Lehmann's bounds on three ¹Σg⁺ levels of two electrons on three charges 5/4 (line, R = 1.25 bohr)

Two electrons move in the continuum around fixed point charges: X(1), X(2) and X(3) lie on a line in that order, with spacing R, where R = 1.25. In atomic units Ĥ = h₁ + h₂ + 1/r₁₂, with h = −∇²/2 − (5/4)/r_X(1) − (5/4)/r_X(2) − (5/4)/r_X(3). Energies omit the Coulomb energy among the centres, 2·(25/16)/1.25 + (25/16)/2.5 = 3.125. The point group is D∞h, of whose rotations about the z axis only multiples of 45° are used to sort the states. In the sector ¹Σg⁺ (totally symmetric), the levels are E₀ ≤ E₁ ≤ …, with each multiplet counted once. Enclose the lowest few together.

Energy bounds are rounded outwards (lower ones and ρ down, upper ones up), and certified gaps are rounded up. Heights above E₀ and their percentages come from the printed bounds.

The states of h below −0.339 are counted by the eigenvalues above 1 of its Birman–Schwinger kernel. Expanding that in 1518 Sturmians, with a bound on the rest, shows that eigenvalue number 31 is at most 0.958, so there are only 30: 6×σg + 4×σu + 4×πu + 2×πg + 2×δg + δu + φu. Gaussian orbitals |i⟩ approximate those, and 3×σg + πg + δg + 2×πu + 2×σu more allow for correlation. Bounds on their residuals prove h ≥ Σ eᵢ|i⟩⟨i| − 0.339(1 − P), where P projects on all 43. These are the main ones used below, with their radius about the centre of charge, their mean inverse distance from each kind of centre (which shows where they sit) and their e:

orbital | √⟨r²⟩ | ⟨1/r_X(1)⟩ | ⟨1/r_X(2)⟩ | e
1σg | 1.11 | 0.87 | 1.40 | −2.7506
1σu | 1.61 | 1.00 | 0.75 | −1.9731
2σg | 2.25 | 0.66 | 0.84 | −1.2186
3σg | 2.8 | 0.50 | 0.45 | −0.9366
4σg | 4.8 | 0.29 | 0.36 | −0.5942
5σg | 5.5 | 0.26 | 0.24 | −0.4963
6σg | 8.2 | 0.18 | 0.21 | −0.3553

Without repulsion a configuration has its bare energy, the sum of its e. A state with an electron outside P is only known to lie above −2.7506 − 0.339 = −3.0896, a ceiling on every bound from these orbitals. Bazley's projection restores part of the repulsion: by Cauchy–Schwarz, 1/r₁₂ is at least the operator that is (Q r₁₂ Q)⁻¹ on a set Q of configurations and 0 elsewhere, so that replacement lowers every level.

Alone in Q, a configuration is lifted by 1/⟨r₁₂⟩, which is less than its true ⟨1/r₁₂⟩, while the others stay at their bare energies. The lowest few are:

sector | configuration | bare | ⟨r₁₂⟩ | bare + 1/⟨r₁₂⟩ | ⟨1/r₁₂⟩
¹Σg⁺ | (1σg)² | −2.7506 − 2.7506 = −5.5012 | 1.427 | −4.80 | 0.928
¹Σg⁺ | 1σg 2σg | −2.7506 − 1.2186 = −3.9692 | 2.205 | −3.52 | 0.714
¹Σg⁺ | (1σu)² | −1.9731 − 1.9731 = −3.9462 | 2.033 | −3.45 | 0.721
¹Σg⁺ | 1σg 3σg | −2.7506 − 0.9366 = −3.6872 | 2.782 | −3.33 | 0.463
¹Σg⁺ | 1σg 4σg | −2.7506 − 0.5942 = −3.3448 | 4.605 | −3.13 | 0.313
¹Σg⁺ | 1σg 5σg | −2.7506 − 0.4963 = −3.2469 | 5.311 | −3.06 | 0.247
¹Σg⁺ | 1σg 6σg | −2.7506 − 0.3553 = −3.1059 | 7.768 | −2.98 | 0.185

That projection supplies a ρ ≤ Eₙ. Take the lowest n Ritz functions ψ of K correlated Gaussians, with upper bounds λ and residuals r = (Ĥ − λ)ψ. If their matrix of (Ĥ − x)(Ĥ − ρ) has k negative eigenvalues, then at least k levels lie between x and ρ, so Eₙ₋ₖ > x. That is Lehmann's bound. Even with half its kinetic energy, h is certified to stay above −3.8. So with T the electrons' kinetic energy and any s > 0, Ĥ + c ≥ (T + s)/2 for c = 7.6 + s/2. Dividing the product by Ĥ + c gives a weighted bound, in which (ρ + c)μ takes the place of ‖r‖² when x is near λ, for a certified μ ≥ 2⟨r|(T + s)⁻¹|r⟩. For comparison, "one by one" estimates the gap from applying that to single functions from the top down, each taking as its ρ the better of the result for the level above and Bazley's bound on it.

¹Σg⁺ has 9·10/2 (σg⊗σg) + 6·7/2 (σu⊗σu) + 6·7/2 (πu⊗πu) + 3·4/2 (πg⊗πg) + 3·4/2 (δg⊗δg) + 1·2/2 (δu⊗δu) + 1·2/2 (φu⊗φu) = 101 configurations. With Q made from the lowest orbitals:

orbitals | size of Q | E₀ ≥ | E₁ ≥ | E₂ ≥ | E₃ ≥
1 | 1 | −4.8003 | −3.9692 | −3.9462 | −3.6872
2 | 2 | −4.7822 | −3.9692 | −3.6872 | −3.4227
4 | 3 | −4.7762 | −3.9692 | −3.6872 | −3.4220
5 | 5 | −4.7538 | −3.6872 | −3.5187 | −3.3448
8 | 9 | −4.7518 | −3.5182 | −3.3808 | −3.3448
13 | 14 | −4.7477 | −3.5099 | −3.3803 | −3.3448
18 | 29 | −4.7432 | −3.5016 | −3.3769 | −3.2316
30 | 49 | −4.7400 | −3.4970 | −3.3753 | −3.2303
37 | 67 | −4.7356 | −3.4949 | −3.3712 | −3.2161
43 | 101 | −4.7041 | −3.4584 | −3.3636 | −3.2010

Take n = 3, ρ = −3.201, s = 2 and c = 8.6. In brackets is each Ritz value's gap to its weighted lower bound, with both rounded outwards:

K | λ₀ | λ₁ | λ₂ | seconds
12 | −4.658 (0.370) | −3.397 (1.404) | −3.326 (1.222) | 0.7
24 | −4.670 (0.049) | −3.426 (0.416) | −3.351 (0.347) | 1.5
48 | −4.6750 (0.0079) | −3.434 (0.073) | −3.3565 (0.0812) | 3.5
96 | −4.67577 (0.00081) | −3.4356 (0.0080) | −3.3575 (0.0094) | 12
192 | −4.675846 (0.000077) | −3.43575 (0.00073) | −3.35762 (0.00088) | 40
384 | −4.6758534 (0.0000077) | −3.435765 (0.000095) | −3.357632 (0.000088) | 160

At K = 384, the certified gaps compare with the estimates from the matrix's diagonal alone:

level | ‖r‖²/(ρ − λ) | unweighted gap | μ(ρ + c)/(ρ − λ) | weighted gap | one by one
E₀ | 0.0321/1.4748534 ≈ 0.022 | 0.022 | 2.09×10⁻⁶·5.399/1.4748534 ≈ 7.7×10⁻⁶ | 0.0000077 | 8.7×10⁻⁶
E₁ | 0.0288/0.234765 ≈ 0.12 | 0.13 | 4.10×10⁻⁶·5.399/0.234765 ≈ 9.4×10⁻⁵ | 0.000095 | 0.00028
E₂ | 0.0276/0.156632 ≈ 0.18 | 0.18 | 2.53×10⁻⁶·5.399/0.156632 ≈ 8.7×10⁻⁵ | 0.000088 | 8.7×10⁻⁵

level | leading configurations (uncertified) | best enclosure | height above E₀
E₀ | (1σg)² 95% | [−4.6758611, −4.6758534] | —
E₁ | 1σg 2σg 54%, (1σu)² 32% | [−3.435860, −3.435765] | [1.2399934, 1.2400961] (±0.0041%)
E₂ | 1σg 3σg 57%, (1σu)² 22% | [−3.357720, −3.357632] | [1.3181334, 1.3182291] (±0.0036%)